Local energies for the transverse-field Ising model on a star with four arms

The bonds ⟨ij⟩ are 1–2, 1–3, 1–4, 1–5. With Pauli matrices, H = Σ J ZᵢZⱼ − Σ h Xᵢ. Enclose the lowest eigenvalue E₀ for
  (a) J = −1; h = 1
  (b) J = −3; h = 2
  (c) J = 2; h = 1 on site 1 and 4 elsewhere

Bounds are rounded outwards (lower ones down, upper ones up). Percentages come from the rounded numbers as printed.

(a) No off-diagonal element is positive, so by Perron–Frobenius some ground state is nonnegative and has every symmetry. Up to the site permutations (2 3 4 5) and (2 3), and flipping all spins, the amplitudes (with their weights) are ψ₁ on ↑↑↑↑↑ (2), ψ₂ on ↓↑↑↑↑ (2), ψ₃ on ↑↓↑↑↑ (8), ψ₄ on ↓↓↑↑↑ (8), ψ₅ on ↑↓↓↑↑ (12). The weight w counts the configurations that share an amplitude. H is symmetric for the squared norm Σ wψ², and ⟨H⟩ = Σ wψ(Hψ)/Σ wψ². On the amplitudes, H acts as
  (Hψ)₁ = −4ψ₁ − ψ₂ − 4ψ₃
  (Hψ)₂ = −ψ₁ + 4ψ₂ − 4ψ₄
  (Hψ)₃ = −ψ₁ − 2ψ₃ − ψ₄ − 3ψ₅
  (Hψ)₄ = −ψ₂ − ψ₃ + 2ψ₄ − 3ψ₅
  (Hψ)₅ = −2ψ₃ − 2ψ₄ − ψ₅
The row sums are −9, −1, −7, −3, −5, so E₀ ≥ −9 (Gershgorin).

For any positive ψ, the lowest level is a weighted average of the entry-by-entry ratios Hψ/ψ, as the overlap of ψ with that nonnegative ground state shows. So the least ratio is a lower bound (Barta), while ⟨H⟩ is an upper bound. ψ = (6, 2, 3, 2, 2) gives Hψ = (−38, −6, −20, −7, −12), with ratios of about −6.33, −3, −6.67, −3.5, −6. The least gives E₀ ≥ −20/3 ≥ −6.6667, and ⟨H⟩ = (−456 − 24 − 480 − 112 − 288)/(72 + 8 + 72 + 32 + 48) = −170/29 ≤ −5.8620.

ψ = (10, 2, 5, 2, 3) gives Hψ = (−62, −10, −31, −12, −17), with ratios of about −6.2, −5, −6.2, −6, −5.67. The least gives E₀ ≥ −31/5 = −6.2, and ⟨H⟩ = (−1240 − 40 − 1240 − 192 − 612)/(200 + 8 + 200 + 32 + 108) = −831/137 ≤ −6.0656.

ψ = (73, 13, 35, 13, 19) gives Hψ = (−445, −73, −213, −79, −115), with ratios of about −6.10, −5.62, −6.09, −6.08, −6.05. The least gives E₀ ≥ −445/73 ≥ −6.0959, and ⟨H⟩ = (−64970 − 1898 − 59640 − 8216 − 26220)/(10658 + 338 + 9800 + 1352 + 4332) ≤ −6.0779.

Hence −6.0959 ≤ E₀ ≤ −6.0779, a gap of 0.87% of the trial energy's depth below the best unsymmetrized configuration (at −4). Numerically (uncertified) E₀ ≈ −6.0783, so the lower bound has 98% of the slack.

(b) Now
  (Hψ)₁ = −12ψ₁ − 2ψ₂ − 8ψ₃
  (Hψ)₂ = −2ψ₁ + 12ψ₂ − 8ψ₄
  (Hψ)₃ = −2ψ₁ − 6ψ₃ − 2ψ₄ − 6ψ₅
  (Hψ)₄ = −2ψ₂ − 2ψ₃ + 6ψ₄ − 6ψ₅
  (Hψ)₅ = −4ψ₃ − 4ψ₄ − 2ψ₅
The row sums are −22, 2, −16, −4, −10, so E₀ ≥ −22.

ψ = (5, 1, 2, 1, 1) gives Hψ = (−78, −6, −30, −6, −14), with ratios −15.6, −6, −15, −6, −14. The least gives E₀ ≥ −78/5 = −15.6, and ⟨H⟩ = (−780 − 12 − 480 − 48 − 168)/(50 + 2 + 32 + 8 + 12) = −186/13 ≤ −14.3076.

ψ = (20, 3, 7, 2, 3) gives Hψ = (−302, −20, −104, −26, −42), with ratios of about −15.1, −6.67, −14.86, −13, −14. The least gives E₀ ≥ −151/10 = −15.1, and ⟨H⟩ = (−12080 − 120 − 5824 − 416 − 1512)/(800 + 18 + 392 + 32 + 108) = −9976/675 ≤ −14.7792.

ψ = (84, 9, 28, 7, 11) gives Hψ = (−1250, −116, −416, −98, −162), with ratios of about −14.88, −12.89, −14.86, −14, −14.73. The least gives E₀ ≥ −625/42 ≥ −14.8810, and ⟨H⟩ = (−210000 − 2088 − 93184 − 5488 − 21384)/(14112 + 162 + 6272 + 392 + 1452) ≤ −14.8344.

Hence −14.8810 ≤ E₀ ≤ −14.8344, a gap of 1.6% of the trial energy's depth below the best unsymmetrized configuration (at −12). Numerically E₀ ≈ −14.8369, so the lower bound has 95% of the slack.

(c) Now
  (Hψ)₁ = 8ψ₁ − ψ₂ − 16ψ₃
  (Hψ)₂ = −ψ₁ − 8ψ₂ − 16ψ₄
  (Hψ)₃ = −4ψ₁ + 4ψ₃ − ψ₄ − 12ψ₅
  (Hψ)₄ = −4ψ₂ − ψ₃ − 4ψ₄ − 12ψ₅
  (Hψ)₅ = −8ψ₃ − 8ψ₄ − ψ₅
The row sums are −9, −25, −13, −21, −17, so E₀ ≥ −25.

ψ = (2, 6, 3, 4, 3) gives Hψ = (−38, −114, −36, −79, −59), with ratios of about −19, −19, −12, −19.75, −19.67. The least gives E₀ ≥ −79/4 = −19.75, and ⟨H⟩ = (−152 − 1368 − 864 − 2528 − 2124)/(8 + 72 + 72 + 128 + 108) = −1759/97 ≤ −18.1340.

ψ = (4, 15, 5, 10, 7) gives Hψ = (−63, −284, −90, −189, −127), with ratios of about −15.75, −18.93, −18, −18.9, −18.14. The least gives E₀ ≥ −284/15 ≥ −18.9334, and ⟨H⟩ = (−504 − 8520 − 3600 − 15120 − 10668)/(32 + 450 + 200 + 800 + 588) = −2134/115 ≤ −18.5565.

ψ = (8, 37, 11, 24, 16) gives Hψ = (−149, −688, −204, −447, −296), with ratios of about −18.625, −18.59, −18.55, −18.625, −18.5. The least gives E₀ ≥ −149/8 = −18.625, and ⟨H⟩ = (−2384 − 50912 − 17952 − 85824 − 56832)/(128 + 2738 + 968 + 4608 + 3072) ≤ −18.5777.

Hence −18.625 ≤ E₀ ≤ −18.5777, a gap of 0.45% of the trial energy's depth below the best unsymmetrized configuration (at −8). Numerically E₀ ≈ −18.5779, so the lower bound has over 99% of the slack.